A lower bound worked in full for fluoroborane (H₂BF) with B–F at 1.6 Å, (4e, 4o)

The model geometry is planar C2v, with these bond lengths in Å: B–F 1.32; each B–H 1.21. Angle: H1–B–H2 124°. From there B–F is set to 1.6 Å, the pieces moving rigidly. H is the Coulomb Hamiltonian of 4 electrons in the 4 natural orbitals of a ¹A₁ CASSCF/cc-pVDZ solution, with 6 inner orbitals (4 a₁, 2 b₂) kept full.

Orbitals (C2v labels; main atomic weights; outer means beyond the valence shells):
1 (b₁): F 2pπ
2 (a₁): σ(B–F); F 2p 76%, B 2p 16%
3 (a₁): σ*(B–F); B 2p 40%, B 2s 18%, non-valence 21%
4 (b₁): partly outer F p

With E_pq = Σ_σ a†_pσ a_qσ, and leaving out the constant energy of the nuclei and inner orbitals, H = Σ h_pq E_pq + ½ Σ (pq|rs)(E_pq E_rs − δ_qr E_ps). The integrals below, rounded to whole millihartrees (mEh), define this finite model, whose lower bounds say nothing about the continuum. Those not related to them by permutation symmetry are zero.
h₁₁ = −2799, h₂₂ = −2897, h₃₃ = −1790, h₄₄ = −1383, h₁₄ = −609, h₂₃ = −626
(11|11) = 823, (22|22) = 790, (33|33) = 727, (44|44) = 556, (11|22) = 708, (11|33) = 637, (11|44) = 641, (22|33) = 725, (22|44) = 589, (33|44) = 569
(12|12) = 44, (13|13) = 25, (14|14) = 174, (23|23) = 216, (24|24) = 22, (34|34) = 42
(11|14) = 246, (11|23) = 222, (12|13) = 19, (12|24) = 6, (12|34) = 35, (13|24) = 21, (13|34) = 9, (14|22) = 179, (14|23) = 149, (14|33) = 151, (14|44) = 162, (22|23) = 195, (23|33) = 135, (23|44) = 130, (24|34) = −3

Enclose its lowest singlet energy E by a trial state and a certificate short enough to check.

Energy bounds are rounded outwards (lower ones down, upper ones up), and floors on eigenvalues and the certificate's constant are rounded down. Gaps come from the printed energies.

The determinant Φ with occupations |2200⟩ has E₀ = 2h₁₁ + 2h₂₂ + (11|11) + (22|22) + 4(11|22) − 2(12|12) = −7035. These orthogonal functions have its spin:
E₃₂E₄₁Φ, with squared norm 4 and coupling to Φ −2(13|24) + 4(14|23) = 554
E₃₂²Φ/2, with coupling to Φ (23|23) = 216, lies −2h₂₂ + 2h₃₃ − (22|22) + (33|33) − 4(11|22) + 4(11|33) + 2(12|12) − 2(13|13) = 1905 above it
E₄₁²Φ/2, with coupling to Φ (14|14) = 174
On Φ and these, H − E₀ has the lower triangle [0; 554, 9434; 216, 526, 1905; 174, 526, 0, 2133]. The coefficients 1, −0.05, −0.1, −0.07 give E ≤ −7035 − 60.9313/1.0249 ≤ −7094.45. Full CI, which is numerically exact, gives E ≤ −7097.323, so the correlation energy E₀ − E is 62.323 mEh.

On 4 electrons, H is a sum over pairs of K = (h + h′)/3 + v, where h and h′ act on the pair's two electrons and v is their repulsion. A singlet has on average 3 singlet and 3 triplet pairs. Each costs at least K's lowest eigenvalue for its spin (the D condition). The normalized pair 11 has 2×(−2799)/3 + 823 = −1043.0, and 12 has (−2799 − 2897)/3 + 708 ± 44. Here are K's blocks, as rounded lower triangles, each with a floor on its eigenvalues that was proved by exact elimination.
Singlet 11, 14, 22, 23, 33, 44: [−1043.0; 60.8, −579.0; 44.0, 8.5, −1141.3; 26.9, 56.0, −19.3, −621.3; 25.0, 12.7, 216.0, −104.2, −466.3; 174.0, −58.0, 22.0, −4.2, 42.0, −366.0] ≥ −1213.3
Singlet 12, 13, 24, 34: [−1146.7; 32.3, −867.7; −18.0, 184.0, −815.7; 170.0, −43.0, −81.7, −446.7] ≥ −1192.9
Triplet 12, 13, 24, 34: [−1234.7; −5.7, −917.7; 30.0, −114.0, −859.7; −128.0, 61.0, −75.7, −530.7] ≥ −1258.3
Triplet 14, 23: [−927.0; 14.0, −1053.3] ≥ −1054.9
So E ≥ −3×1213.3 − 3×1258.3 = −7414.8, a gap of 509% of the correlation energy.

Holes give the Q condition. The full shell has the Fock elements F₁₁ = −2799 + 823 + 2×708 − 44 + 2×637 − 25 + 2×641 − 174 = 1753, F₂₂ = −2897 + 790 + 2×708 − 44 + 2×725 − 216 + 2×589 − 22 = 1655, F₃₃ = −1790 + 727 + 2×637 − 25 + 2×725 − 216 + 2×569 − 42 = 2516, F₄₄ = −1383 + 556 + 2×641 − 174 + 2×589 − 22 + 2×569 − 42 = 2533, F₁₄ = 444 and F₂₃ = 392, and the energy tr(h + F) = −412. Its 4 holes have −F for h and the same repulsion, and form 3 singlet and 3 triplet pairs.
Singlet 11, 14, 22, 23, 33, 44: [−345.7; 138.6, −613.7; 44.0, 8.5, −313.3; 26.9, 56.0, 91.0, −449.3; 25.0, 12.7, 216.0, 6.1, −950.3; 174.0, 19.8, 22.0, −4.2, 42.0, −1132.7] ≥ −1176.2
Singlet 12, 13, 24, 34: [−384.0; 110.3, −761.0; 37.0, 184.0, −785.0; 170.0, 12.0, −3.7, −1072.0] ≥ −1112.4
Triplet 12, 13, 24, 34: [−472.0; 72.3, −811.0; −25.0, −114.0, −829.0; −128.0, 6.0, 2.3, −1156.0] ≥ −1180.2
Triplet 14, 23: [−961.7; 14.0, −881.3] ≥ −964.1
So E ≥ −412 − 3×1176.2 − 3×1180.2 = −7481.2, a gap of 616%.

Subtracting squares first does better. Let γ_pq = ⟨E_pq⟩ and Γ_pq,rs = Σ_στ ⟨a†_pσ a†_qτ a_sτ a_rσ⟩ = Γ_qp,sr = Γ_rs,pq in a real state, so that ⟨H⟩ = Σ h_pq γ_pq + ½ Σ (pr|qs) Γ_pq,rs. ‖B‖² is ⟨B†B⟩ summed over any spin components, P†_pq = a†_p↑a†_q↓ + a†_q↑a†_p↓ (one term if p = q), T†_pq creates a normalized triplet pair, and σ_pq = a†_p σ a_q with Pauli's matrices.
s₁ = ‖E₁₄ + 0.43E₂₃ + 0.15E₃₂ + 0.12E₄₁‖² = 0.0144γ₁₁ + 0.0225γ₂₂ + 0.1849γ₃₃ + γ₄₄ + 1.0144Γ₁₄,₄₁ + 0.2074Γ₂₃,₃₂ + 0.24Γ₁₁,₄₄ + 0.4032Γ₁₂,₄₃ + 0.896Γ₁₃,₄₂ + 0.129Γ₂₂,₃₃
s₂ = ‖E₂₃ − 0.24E₄₄ + 0.11E₃₂ + 0.1E₄₁‖² = 0.01γ₁₁ + 0.0121γ₂₂ + γ₃₃ + 0.0576γ₄₄ − 0.048γ₁₄ + 0.01Γ₁₄,₄₁ + 1.0121Γ₂₃,₃₂ + 0.0576Γ₄₄,₄₄ + 0.2Γ₁₂,₄₃ + 0.022Γ₁₃,₄₂ − 0.048Γ₁₄,₄₄ + 0.22Γ₂₂,₃₃ − 0.5328Γ₂₄,₃₄
s₃ = ‖P†₂₂ + 0.93P†₁₁ + 0.13P†₃₃ + 0.08P†₄₄‖² = 1.8882 − 0.8649γ₁₁ − γ₂₂ − 0.0169γ₃₃ − 0.0064γ₄₄ + 0.43245Γ₁₁,₁₁ + 0.5Γ₂₂,₂₂ + 0.00845Γ₃₃,₃₃ + 0.0032Γ₄₄,₄₄ + 0.93Γ₁₁,₂₂ + 0.1209Γ₁₁,₃₃ + 0.0744Γ₁₁,₄₄ + 0.13Γ₂₂,₃₃ + 0.08Γ₂₂,₄₄ + 0.0104Γ₃₃,₄₄
s₄ = ‖E₃₄ + 0.9E₂₁ − 0.3E₁₂ − 0.22E₄₃‖² = 0.81γ₁₁ + 0.09γ₂₂ + 0.0484γ₃₃ + γ₄₄ + 0.9Γ₁₂,₂₁ + 1.0484Γ₃₄,₄₃ − 0.54Γ₁₁,₂₂ + 1.932Γ₁₃,₂₄ − 0.996Γ₁₄,₂₃ − 0.44Γ₃₃,₄₄
s₅ = ‖P†₁₁ + 0.31P†₁₄ + 0.1P†₂₃ + 0.06P†₄₄‖² = 1.2158 − 1.0961γ₁₁ − 0.01γ₂₂ − 0.01γ₃₃ − 0.0997γ₄₄ − 0.6572γ₁₄ + 0.5Γ₁₁,₁₁ + 0.0961Γ₁₄,₁₄ + 0.0961Γ₁₄,₄₁ + 0.01Γ₂₃,₂₃ + 0.01Γ₂₃,₃₂ + 0.0018Γ₄₄,₄₄ + 0.62Γ₁₁,₁₄ + 0.2Γ₁₁,₂₃ + 0.06Γ₁₁,₄₄ + 0.062Γ₁₄,₂₃ + 0.062Γ₁₄,₃₂ + 0.0372Γ₁₄,₄₄ + 0.012Γ₂₃,₄₄
s₆ = ‖P†₁₂ + 0.89P†₁₃‖² = 3.5842 − 1.7921γ₁₁ − γ₂₂ − 0.7921γ₃₃ − 1.78γ₂₃ + Γ₁₂,₁₂ + Γ₁₂,₂₁ + 0.7921Γ₁₃,₁₃ + 0.7921Γ₁₃,₃₁ + 1.78Γ₁₂,₁₃ + 1.78Γ₁₂,₃₁
s₇ = ‖E₂₄ + 0.94E₁₃ − 0.01E₃₁‖² = 0.0001γ₁₁ + 0.8836γ₃₃ + γ₄₄ + 0.8837Γ₁₃,₃₁ + Γ₂₄,₄₂ − 0.0188Γ₁₁,₃₃ − 0.02Γ₁₂,₃₄ + 1.88Γ₁₄,₃₂
s₈ = ‖σ₂₃ + 0.82σ₁₄ − 0.12σ₃₂ − 0.08σ₄₁‖² = 0.0192γ₁₁ + 0.0432γ₂₂ + 3γ₃₃ + 2.0172γ₄₄ − 1.3576Γ₁₄,₁₄ − 0.6788Γ₁₄,₄₁ − 2.0288Γ₂₃,₂₃ − 1.0144Γ₂₃,₃₂ + 0.3936Γ₁₁,₄₄ + 0.7136Γ₁₂,₃₄ + 0.3568Γ₁₂,₄₃ − 3.3184Γ₁₃,₂₄ − 1.6592Γ₁₃,₄₂ + 0.72Γ₂₂,₃₃
s₉ = ‖T†₁₂ + 0.85T†₂₄ + 0.49T†₁₃‖² = 5.8878 − 1.86015γ₁₁ − 2.58375γ₂₂ − 0.36015γ₃₃ − 1.08375γ₄₄ + 2.55γ₁₄ − 1.47γ₂₃ + 0.5Γ₁₂,₁₂ − 0.5Γ₁₂,₂₁ + 0.12005Γ₁₃,₁₃ − 0.12005Γ₁₃,₃₁ + 0.36125Γ₂₄,₂₄ − 0.36125Γ₂₄,₄₂ + 0.49Γ₁₂,₁₃ + 0.85Γ₁₂,₂₄ − 0.49Γ₁₂,₃₁ − 0.85Γ₁₂,₄₂ + 0.4165Γ₁₃,₂₄ − 0.4165Γ₁₃,₄₂
s₁₀ = ‖P†₂₂ + 0.74P†₁₄‖² = 2.0952 − 0.5476γ₁₁ − γ₂₂ − 0.5476γ₄₄ + 0.5476Γ₁₄,₁₄ + 0.5476Γ₁₄,₄₁ + 0.5Γ₂₂,₂₂ + 1.48Γ₁₄,₂₂

In ⟨H⟩ − 458s₁ − 359s₂ − 119s₃ − 126s₄ − 207s₅ − 24.7s₆ − 101.9s₇ − 54s₈ − 14.6s₉ − 5s₁₀, these coefficients change:
constant: −1.8882×119 − 1.2158×207 − 3.5842×24.7 − 5.8878×14.6 − 2.0952×5 ≥ −661.34
γ₁₁: −2799 − 0.0144×458 − 0.01×359 + 0.8649×119 − 0.81×126 + 1.0961×207 + 1.7921×24.7 − 0.0001×101.9 − 0.0192×54 + 1.86015×14.6 + 0.5476×5 ≈ −2508.32
γ₂₂: −2897 − 0.0225×458 − 0.0121×359 + 119 − 0.09×126 + 0.01×207 + 24.7 − 0.0432×54 + 2.58375×14.6 + 5 ≈ −2736.83
γ₃₃: −1790 − 0.1849×458 − 359 + 0.0169×119 − 0.0484×126 + 0.01×207 + 0.7921×24.7 − 0.8836×101.9 − 3×54 + 0.36015×14.6 ≈ −2462.92
γ₄₄: −1383 − 458 − 0.0576×359 + 0.0064×119 − 126 + 0.0997×207 − 101.9 − 2.0172×54 + 1.08375×14.6 + 0.5476×5 ≈ −2158.55
γ₁₄: −1218 + 0.048×359 + 0.6572×207 − 2.55×14.6 ≈ −1101.96
γ₂₃: −1252 + 1.78×24.7 + 1.47×14.6 ≈ −1186.57
Γ₁₁,₁₁: 411.5 − 0.43245×119 − 0.5×207 ≈ 256.54
Γ₁₂,₁₂: 708 − 24.7 − 0.5×14.6 = 676
Γ₁₂,₂₁: 44 − 0.9×126 − 24.7 + 0.5×14.6 = −86.8
Γ₁₃,₁₃: 637 − 0.7921×24.7 − 0.12005×14.6 ≈ 615.68
Γ₁₃,₃₁: 25 − 0.7921×24.7 − 0.8837×101.9 + 0.12005×14.6 ≈ −82.86
Γ₁₄,₁₄: 641 − 0.0961×207 + 1.3576×54 − 0.5476×5 ≈ 691.68
Γ₁₄,₄₁: 174 − 1.0144×458 − 0.01×359 − 0.0961×207 + 0.6788×54 − 0.5476×5 ≈ −280.16
Γ₂₂,₂₂: 395 − 0.5×119 − 0.5×5 = 333
Γ₂₃,₂₃: 725 − 0.01×207 + 2.0288×54 ≈ 832.49
Γ₂₃,₃₂: 216 − 0.2074×458 − 1.0121×359 − 0.01×207 + 1.0144×54 ≈ −189.63
Γ₂₄,₂₄: 589 − 0.36125×14.6 ≈ 583.73
Γ₂₄,₄₂: 22 − 101.9 + 0.36125×14.6 ≈ −74.63
Γ₃₃,₃₃: 363.5 − 0.00845×119 ≈ 362.49
Γ₃₄,₄₃: 42 − 1.0484×126 ≈ −90.1
Γ₄₄,₄₄: 278 − 0.0576×359 − 0.0032×119 − 0.0018×207 ≈ 256.57
Γ₁₁,₁₄: 492 − 0.62×207 = 363.66
Γ₁₁,₂₂: 44 − 0.93×119 + 0.54×126 = 1.37
Γ₁₁,₂₃: 38 − 0.2×207 = −3.4
Γ₁₁,₃₃: 25 − 0.1209×119 + 0.0188×101.9 ≈ 12.53
Γ₁₁,₄₄: 174 − 0.24×458 − 0.0744×119 − 0.06×207 − 0.3936×54 ≈ 21.55
Γ₁₂,₁₃: 444 − 1.78×24.7 − 0.49×14.6 = 392.88
Γ₁₂,₂₄: 12 − 0.85×14.6 = −0.41
Γ₁₂,₃₁: 38 − 1.78×24.7 + 0.49×14.6 ≈ 1.19
Γ₁₂,₃₄: 42 + 0.02×101.9 − 0.7136×54 ≈ 5.5
Γ₁₂,₄₂: 358 + 0.85×14.6 = 370.41
Γ₁₂,₄₃: 298 − 0.4032×458 − 0.2×359 − 0.3568×54 ≈ 22.27
Γ₁₃,₂₄: 70 − 1.932×126 + 3.3184×54 − 0.4165×14.6 ≈ −0.32
Γ₁₃,₄₂: 298 − 0.896×458 − 0.022×359 + 1.6592×54 + 0.4165×14.6 ≈ −24.59
Γ₁₄,₂₂: 12 − 1.48×5 = 4.6
Γ₁₄,₂₃: 70 + 0.996×126 − 0.062×207 ≈ 182.66
Γ₁₄,₃₂: 42 − 0.062×207 − 1.88×101.9 ≈ −162.41
Γ₁₄,₄₄: 324 + 0.048×359 − 0.0372×207 ≈ 333.53
Γ₂₂,₃₃: 216 − 0.129×458 − 0.22×359 − 0.13×119 − 0.72×54 ≈ 23.59
Γ₂₂,₄₄: 22 − 0.08×119 = 12.48
Γ₂₃,₄₄: −6 − 0.012×207 ≈ −8.48
Γ₂₄,₃₄: 260 + 0.5328×359 ≈ 451.28
Γ₃₃,₄₄: 42 − 0.0104×119 + 0.44×126 ≈ 96.2
Sharing each, unrounded, among its equal moments gives new integrals, and a new K.
Singlet 11, 14, 22, 23, 33, 44: [−1159.13; −2.59, −1144.10; 1.37, 3.25, −1158.55; −2.40, 10.13, −3.91, −1090.39; 12.53, 12.73, 23.59, −88.76, −916.96; 21.55, −23.89, 12.48, −6.00, 96.20, −925.89] ≥ −1161.42
Singlet 12, 13, 24, 34: [−1159.18; −0.73, −1124.26; 1.34, −12.45, −1122.69; 13.89, −23.66, 24.88, −1061.59] ≥ −1161.41
Triplet 12, 13, 24, 34: [−985.58; −1.92, −958.53; −1.75, 12.13, −973.44; −8.38, 41.66, 30.88, −881.39] ≥ −986.55
Triplet 14, 23: [−583.78; 172.53, −711.14] ≥ −831.37
So E ≥ −661.34 − 3×1161.42 − 3×986.55 = −7105.25, a gap of 13%, and with the short trial state −7105.25 ≤ E ≤ −7094.45.

What each square buys, with the weights optimized afresh each time:
square | E ≥ with those up to it | E ≥ with all but it
s₁ | −7337 | −7260.9
s₂ | −7294.3 | −7155.3
s₃ | −7281.7 | −7221.1
s₄ | −7228.2 | −7202.6
s₅ | −7181.1 | −7211.7
s₆ | −7156.5 | −7133.3
s₇ | −7134.1 | −7120.6
s₈ | −7115.5 | −7125.3
s₉ | −7106.6 | −7115.4
s₁₀ | −7105.2 | −7106.6

A semidefinite program over all squares of aa, a†a† and a†a (DQG) certifies −7098.266 (a gap of 1.5%, in 0.05 s). Adding T1 and T2′, the sums of two squares of cubic operators whose three-electron terms cancel, gives −7097.442 (a gap of 0.19%, in 0.1 s).